Bose–Bose mixture on the honeycomb lattice at filling 1/2 + 1/2

Each site of the infinite honeycomb lattice holds any number of bosons a and b, with n = n_a + n_b. A site has 3 neighbours.
H = −Σ_⟨ij⟩ K_ij + Σ u_i, with K_ij = a_i†a_j + b_i†b_j + h.c. and u = n_a(n_a − 1) + 2n_b(n_b − 1) + n_a n_b.
Bound e, the lowest energy per site at mean density ⟨n_a⟩ = 1/2 and ⟨n_b⟩ = 1/2.

Bounds and percentage ranges are rounded outwards (lower ends down, upper ends up). Gaps and other percentages come from the printed numbers.

Anderson's bound writes H as a sum of overlapping cluster Hamiltonians h, each at least its lowest level. A chemical potential handles the density: replacing u by v = u + 2n_a + n_b shifts e by 1.5. Each h conserves N = Σ n, so small N can be diagonalized (levels at or near the minimum are rounded down, to certified floors). For the tail of large N, h is bounded by a sum of one-site floors, since ±K_ij ≤ n_i + n_j, and minimizing over the composition gives u ≥ (7/8)n² − n_a − 2n_b. Of the coefficients of n_a and n_b, the lower is used for n.
A bond has h = −K₁₂ + (1/3)(v₁ + v₂). On |a, b⟩, |ab, 0⟩ (symmetrized) it is [1, −2; −2, 4/3]. For N = 0…5 the lowest levels, with their (N_a, N_b), are 0, −0.667 (0, 1), −0.8403 (1, 1), −0.783 (1, 2), −0.482 (2, 2), 0.139 (3, 2), and none is below 1.082 from there to N = 8. For whole n the floor is (7/24)n² − (4/3)n ≥ n − 14/3 on each end, so h ≥ N − 28/3, which is at least −0.3334 from N = 9 on. So e ≥ −1.5 + 3/2 × (−0.8403) ≥ −2.761.

For the star of bonds around a site, let h be 0.6u + 0.94n_a + 0.72n_b at the centre, plus the mean of 0.4u + 1.12n_a + 0.93n_b − 1.5K over its 3 neighbours. For N = 0…7 the lowest levels, with their (N_a, N_b), are 0, −0.375 (0, 1), −0.546 (1, 1), −0.622 (1, 2), −0.6289 (2, 2), −0.54 (3, 2), −0.361 (3, 3), −0.138 (4, 3), and none is below 0.172 from there to N = 15. For whole n the floor is 0.525n² − 1.98n ≥ 0.6n − 3.06 on the centre and (7/60)n² − (137/300)n ≥ 0.6n − 71/30 on each of 3 tips, so h ≥ 0.6N − 10.16, which is at least −0.56 from N = 16 on. The stars add up to H with u replaced by u + 2.06n_a + 1.65n_b, so e ≥ −1.855 − 0.6289 ≥ −2.484.

Trial states bound e from above. The best Gutzwiller product of one-site states that was found has probabilities P(0), P(1), … ≈ 0.295, 0.457, 0.205, 0.039, 0.004, <0.001, … with |⟨a⟩| = 0.70 and |⟨b⟩| = 0.68. From its unrounded amplitudes, on-site energy 0.5874 and hopping −2.8389 give e ≤ −2.251. Products of clusters of 2 sites, holding 1/3 of the bonds, give −2.264.

In the table, a cluster's bonds first have equal weights within a class, each with its share of its ends. Then each u, n_a, n_b and bond gets its own weight. The chemical potential is optimized for every entry. Sectors up to the listed N are certified one by one, on symmetric states, which hold the lowest level by Perron–Frobenius. Gaps from the reweighted bounds to −2.264 are relative to T = 2.84, the size of the hopping energy in the cluster product.
clusters | sites | N ≤ | states in the largest sector | e ≥ (equal) | e ≥ (reweighted) | gap | seconds
bonds | 2 | 18 | 50 | −2.761 | −2.761 | 18% | 0.8
pairs of adjacent bonds | 3 | 14 | 656 | −2.534 | −2.533 | 9.5% | 4
stars | 4 | 18 | 8522 | −2.487 | −2.484 | 7.7% | 17

Once averaged over the lattice's symmetries, a state has the same ⟨n⟩, ⟨u⟩ and ⟨K⟩ throughout each class, and reweighting exploits that. The optimum of the equally weighted stars has these uncertified averages:
part | averages | its best share of the class's u or K
α: 1 site of degree 3 | ⟨n⟩ = 1.00, ⟨u⟩ = 0.454 | 0.60
β: 3 sites of degree 1 | ⟨n⟩ = 1.00, ⟨u⟩ = 0.405 | 0.40
3 bonds α–β | ⟨K⟩ = 1.94 | 1.00
After reweighting, ⟨u⟩ = 0.432 on sites and ⟨K⟩ = 1.94 on bonds. Leaving the weights of n or of u unoptimized gives −2.484 or −2.487. With all weights free, also making equivalent sites agree on every P(n) up to n = 4 adds nothing visible. At the reweighted optimum (−2.484) the 4-site cluster has N = 4, and P(n) ≈ 0.268, 0.492, 0.214, 0.025, 0.001, <0.001, … on a site of degree 3, against 0.292, 0.462, 0.206, 0.037, 0.003, <0.001, … in the cluster product. Thus −2.484 ≤ e ≤ −2.264, and the Gutzwiller bound is too high by 0.45% to 8.3% of T.

With the hopping scaled by s, using reweighted pairs of adjacent bonds:
s | e ≥ | Gutzwiller e ≤
1/4 | −0.420 | −0.272
1/2 | −1.093 | −0.877
3/4 | −1.805 | −1.550
5/4 | −3.268 | −2.967
3/2 | −4.007 | −3.691
2 | −5.493 | −5.155
As e is concave in s, the true hopping energy at s = 1 is at least (−5.493 + 2.264)/1 = −3.229 and at most (−2.264 + 0.42)/0.75 < −2.458.